Hydrogen near a hard wall

Let r₁ and r₂ be the distances from z = −1 and z = 1 on the axis. An electron is kept to z > 0, with ψ = 0 on the boundary and H = −½∇² − 1/r₂, in atomic units. Enclose E, the lowest level with L_z = 0, in the 3D continuum.

Bounds are rounded outwards (lower ones down, upper ones up), as are the least and greatest ratios before they are added. Gaps come from the printed numbers.

Removing the wall gives E ≥ −1/2. Moving it up to the nucleus instead gives E ≤ −1/8.

With ξ, η = (r₁ ± r₂)/2 and ψ = f(ξ)g(η), 2r₁r₂(H − ε)ψ/ψ = α(ξ) + β(η), where
  αf = (1 − ξ²)f″ − 2ξf′ − (2εξ² + 2ξ)f,
  βg = (η² − 1)g″ + 2ηg′ + (2εη² − 2η)g.
For positive f and g that vanish at the wall, min α + min β ≥ 0 proves E ≥ ε, and max α + max β ≤ 0 proves E ≤ ε, since (H − ε)ψ/ψ then has one sign (Barta). Write ε = −p²/2. Put t = (ξ − 1)/(ξ + 1) in f and η = 1 − t in g, with derivatives in t from now on. The form f = e^(−pξ)(ξ + 1)^σ u(t), with σ = 1/p − 1, keeps α bounded. When a quotient's numerator and denominator are expanded in t^j(1 − t)^(n − j), it is a weighted mean of the ratios of their coefficients.

At p = 0.79:
  6241αu = −(6241t − 12482t² + 6241t³)u″ − (6241 − 28885.56t + 2923t²)u′ − (385.2119 + 441t)u,
  u = 56 + t,
  α = (−27812.8664 + 3804.3481t − 3364t²)/[6241(56 + t)],
  with ratios −27812.8664/349496 ≈ −0.0796, −51821.3847/705233 ≈ −0.0735, −27372.5183/355737 ≈ −0.0769.
  βg = −(2t − t²)g″ − (2 − 2t)g′ − (2.6241 − 3.2482t + 0.6241t²)g, and a finite β needs g″(1) = 0,
  g = (1 − t)(78 − 28t + 12t² + 2t³ − 3t⁴ + 2t⁵) = 78 − 106t + 40t² − 10t³ − 5t⁴ + 5t⁵ − 2t⁶,
  β = (7.3202 + 6.8344t − 71.1186t² + 191.205t³ − 203.1205t⁴ + 67.759t⁵ + 8.3687t⁶ − 1.2482t⁷)/(78 − 28t + 12t² + 2t³ − 3t⁴ + 2t⁵),
  with ratios 7.3202/78 ≈ 0.0938, 58.0758/518 ≈ 0.1121, 123.612/1482 ≈ 0.0834, 194.335/2372 ≈ 0.0819, 243.4085/2295 ≈ 0.1061, 150.6817/1343 ≈ 0.1122, 36/441 ≈ 0.0816, 6/63 ≈ 0.0952.
Since −0.080 + 0.081 > 0, E ≥ −0.31205.

At p = 0.781:
  609961αu = −(609961t − 1219922t² + 609961t³)u″ − (609961 − 2783362.164t + 267883t²)u′ − (66149.496479 + 47961t)u,
  u = 50 + t,
  α = (−3917435.82395 + 319162.667521t − 315844t²)/[609961(50 + t)],
  with ratios −3917435.82395/30498050 ≈ −0.1284, −7515708.980379/61606061 ≈ −0.1220, −3914117.156429/31108011 ≈ −0.1258.
  βg = −(2t − t²)g″ − (2 − 2t)g′ − (2.609961 − 3.219922t + 0.609961t²)g,
  g = (1 − t)(47 − 17t + 9t² − 4t³ + 5t⁴ − 3t⁵ + t⁶) = 47 − 64t + 26t² − 13t³ + 9t⁴ − 8t⁵ + 4t⁶ − t⁷,
  β = (5.331833 − 12.294329t + 75.10351t² − 212.211521t³ + 286.580858t⁴ − 183.630663t⁵ + 40.680468t⁶ + 5.049805t⁷ − 0.609961t⁸)/(47 − 17t + 9t² − 4t³ + 5t⁴ − 3t⁵ + t⁶),
  with ratios 5.331833/47 ≈ 0.1134, 30.360335/359 ≈ 0.0846, 138.334531/1206 ≈ 0.1147, 278.811278/2325 ≈ 0.1199, 295.002698/2815 ≈ 0.1048, 210.928892/2194 ≈ 0.0961, 104.821482/1076 ≈ 0.0974, 28/304 ≈ 0.0921, 4/38 ≈ 0.1053.
Since −0.121 + 0.120 < 0, E ≤ −0.30498.

Polynomials fitted to flatten α and β do better, and are checked exactly. Numerical solutions guide the fits and each ε. The ranges are taken at ε ≈ E, and gaps are relative to the free level's binding 1/2.
degree | range of α | range of β | lower | upper | relative gap | seconds
2 | 2.3e-4 | 2.6 | −0.55 | −0.06 | 0.98 | 0.2
3 | 2.3e-5 | 0.41 | −0.340 | −0.266 | 0.15 | 0.1
4 | 3.3e-6 | 0.14 | −0.321 | −0.295 | 0.052 | 0.1
6 | 1.0e-7 | 0.0054 | −0.30914 | −0.30815 | 0.0020 | 0.1
8 | 4.7e-9 | 2.1e-4 | −0.308679 | −0.308640 | 7.8e-5 | 0.1
11 | 7.0e-11 | 1.4e-6 | −0.30865948 | −0.30865921 | 5.4e-7 | 0.2
α and β approach the separation constants −0.1008 and 0.1008 (uncertified).

Varying the nucleus's z:
nucleus's z | lower | upper
0.7 | −0.22612 | −0.22611
0.9 | −0.28135 | −0.28134
1 | −0.30866 | −0.30865
1.4 | −0.39562 | −0.39561